Heat-bath dynamics of sequences of 4 letters with forbidden neighbours

Each site of an infinite chain holds one of a, b, c, d. There may be no string bd, cb, db, dc or dd. All allowed configurations have equal weight. At rate 1 each site is redrawn given all the others. Bound the generator's gap Δ in equilibrium.

All bounds are rounded outwards (lower ones down, upper ones up). The percentage width comes from the printed bounds.

Minus the generator is H = Σhᵢ, with projectors hᵢ = 1 − (conditional average over site i). In each context, with a dot for that site, the odds of a:b:c:d are
1:1:1:1 in a·a
1:1:0:0 in a·b b·b
1:1:1:0 in a·c b·a b·c
1:0:1:0 in a·d b·d c·c c·d
1:0:1:1 in c·a
Elsewhere its value is forced.
The moves connect all fillings of 2 or more sites, so only constants are invariant.

Path coupling gives Δ ≥ κ if a one-site difference between two copies always heals faster, by κ, than it spreads. The same update rule extends to forbidden configurations, so the copies may pass through those. The difference heals at rate 1, and spreads at the total variation by which it shifts a neighbour's law. When the site beyond is a, b, c, d, that is:
difference | left | right | worst total
a/b | 1/2, 1/3, 2/3, 0 | 1/4, 0, 0, 0 | 11/12
a/c | 1/4, 0, 1/3, 0 | 1/4, 1/2, 1/3, 0 | 5/6
a/d | 1/2, 1/3, 1/3, 0 | 3/4, 1/2, 2/3, 1/2 | 5/4
b/c | 1/3, 1/3, 1/2, 0 | 1/3, 1/2, 1/3, 0 | 1
b/d | 1/2, 1/2, 1/2, 0 | 2/3, 1/2, 2/3, 1/2 | 7/6
c/d | 1/3, 1/3, 0, 0 | 2/3, 0, 1/2, 1/2 | 1
So κ = 1 − 5/4 = −1/4, which fails.

H² is H plus anticommutators, and only nearby ones can be negative. They obey {hᵢ,hⱼ} ≥ −c(hᵢ + hⱼ), with c the largest canonical correlation below 1 between the two sites, given the rest. The leading cases, one for each nonzero value:
context | joint weights | c²
a··a | [[1,1,1,1], [1,1,1,0], [1,0,1,1], [1,0,0,0]] | (6x − 1)(288x² − 58x + 1) = 0, x = (29 + √553)/288
a··b | [[1,1,0,0], [1,1,0,0], [1,0,0,0], [1,0,0,0]] | 1/4
a··c | [[1,1,1,0], [1,1,1,0], [1,0,1,0], [1,0,0,0]] | 72x² − 19x + 1 = 0, x = (19 + √73)/144
a··d | [[1,0,1,0], [1,0,1,0], [1,0,1,0], [1,0,0,0]] | 1/8
b··a | [[1,1,1,1], [1,1,1,0], [1,0,1,1], [0,0,0,0]] | (36x − 1)(6x − 1) = 0, x = 1/6
b··c | [[1,1,1,0], [1,1,1,0], [1,0,1,0], [0,0,0,0]] | 1/9
c··b | [[1,1,0,0], [0,0,0,0], [1,0,0,0], [1,0,0,0]] | 1/3
So c ≤ 0.578: H² ≥ (1 − 2c)H has coefficient −0.156 and fails.

The transfer matrix on a, b, c, d is [[1,1,1,1], [1,1,1,0], [1,0,1,1], [1,0,0,0]]. From x⁴ − 3x³ + x − 1 = 0 its top eigenvalue is 2.923, with left vector (1, 0.5200, 0.7904, 0.6125) and right (1, 0.8830, 0.6979, 0.3421). Unrounded, these give P(aa) = 0.154, P(ab) = 0.136, P(ac) = 0.108, P(ad) = 0.0527, P(ba) = 0.0801, P(bb) = 0.0707, P(bc) = 0.0559, P(ca) = 0.122, P(cc) = 0.0850, P(cd) = 0.0417, P(da) = 0.0944, which add up to 1 before rounding.

Upper bounds. A test function Σₓe^(ikx)uₓ gives Δ ≤ f/S, its Dirichlet form over its variance, per site. Below, [w] is 1 where the string w occurs and 0 elsewhere. For u = [a] − [d] at k = π, f sums probability × rate × |change|² over one direction of each move that contributes: (b→a)b 0.0707 × 1/2 × 1; (b→a)c 0.0559 × 1/3 × 1; (c→a)d 0.0417 × 1/2 × 1; a(b→a)a 0.0527 × 1/4 × 1; a(c→a)a 0.0527 × 1/4 × 1; a(c→a)c 0.0368 × 1/3 × 1; a(d→a) 0.0527 × 1/4 × 4; a(d→b) 0.0527 × 1/4 × 1; a(d→c) 0.0527 × 1/4 × 1; b(b→a)a 0.0274 × 1/3 × 1; b(c→a)a 0.0274 × 1/3 × 1; b(c→a)c 0.0191 × 1/3 × 1; c(c→a)a 0.0417 × 1/3 × 1; c(c→a)c 0.0291 × 1/2 × 1; c(d→a) 0.0417 × 1/3 × 4; c(d→c) 0.0417 × 1/3 × 1. S is the Fourier sum of the covariances at all distances, and both come from unrounded values. The best few distinct bounds from each length of string, with k the best multiple of π/2 or π/3 for each u:
u | mean | covariance at distance 0, 1, … | k | S | f | Δ ≤
[a] | 0.450 | 0.248, −0.0488, 0.00802 | π | 0.3721 | 0.1936 | 0.521
[a] − [d] | 0.356 | 0.418, −0.120, 0.0268 | π | 0.733 | 0.315 | 0.430
[b] − [c] | −0.0417 | 0.454, 0.0981, 0.0106 | 0 | 0.662 | 0.371 | 0.561
[b] − [d] | 0.112 | 0.289, 0.0581, −0.000449 | 0 | 0.397 | 0.224 | 0.565
[bb] | 0.0707 | 0.0657, 0.0192, 0.00328 | 0 | 0.1116 | 0.1027 | 0.921
[da] | 0.0944 | 0.0855, −0.00891, 0.00214 | π | 0.11072 | 0.067312 | 0.608
Optimizing u on 2, 3, 4, 5 sites (7, 22, 63, 185 parameters, 0.2 s) gives Δ ≤ 0.419, 0.4021, 0.40165, 0.40161 at k = π.

Lower bounds. Let εₘ be the least nonzero level of m consecutive terms with the worst fixed boundary. Terms more than 1 apart commute, so their products are ≥ 0, and ‖h‖ ≤ 1. Squaring the block and adding its translates, as Knabe did, then gives Δ ≥ (mεₘ − 1)/(m − 1). Gosset and Mozgunov's weights j(m + 1 − j) on the terms give (35/32)(ε₅ − 1/7) at m = 5. A semidefinite program also finds a γ for which H² − γH splits into positive m-term pieces and positive distant products, so Δ ≥ γ.
m | largest matrix | εₘ ≥ | that boundary | Knabe | Gosset–Mozgunov | unknowns in the program | γ | seconds
2 | 11 | 0.4226 | c…b | none | none | 24 | 0.199 | 0.08
3 | 33 | 0.3920 | c…b | 0.088 | 0.127 | 295 | 0.390 | 0.2
4 | 96 | 0.4037 | c…b | 0.204 | 0.2425 | 2786 | 0.40090 | 9
5 | 281 | 0.3995 | c…b | 0.249 | 0.280 | – | not run | 0.2

So 0.40090 ≤ Δ ≤ 0.40161, a width of 0.18% of the upper bound.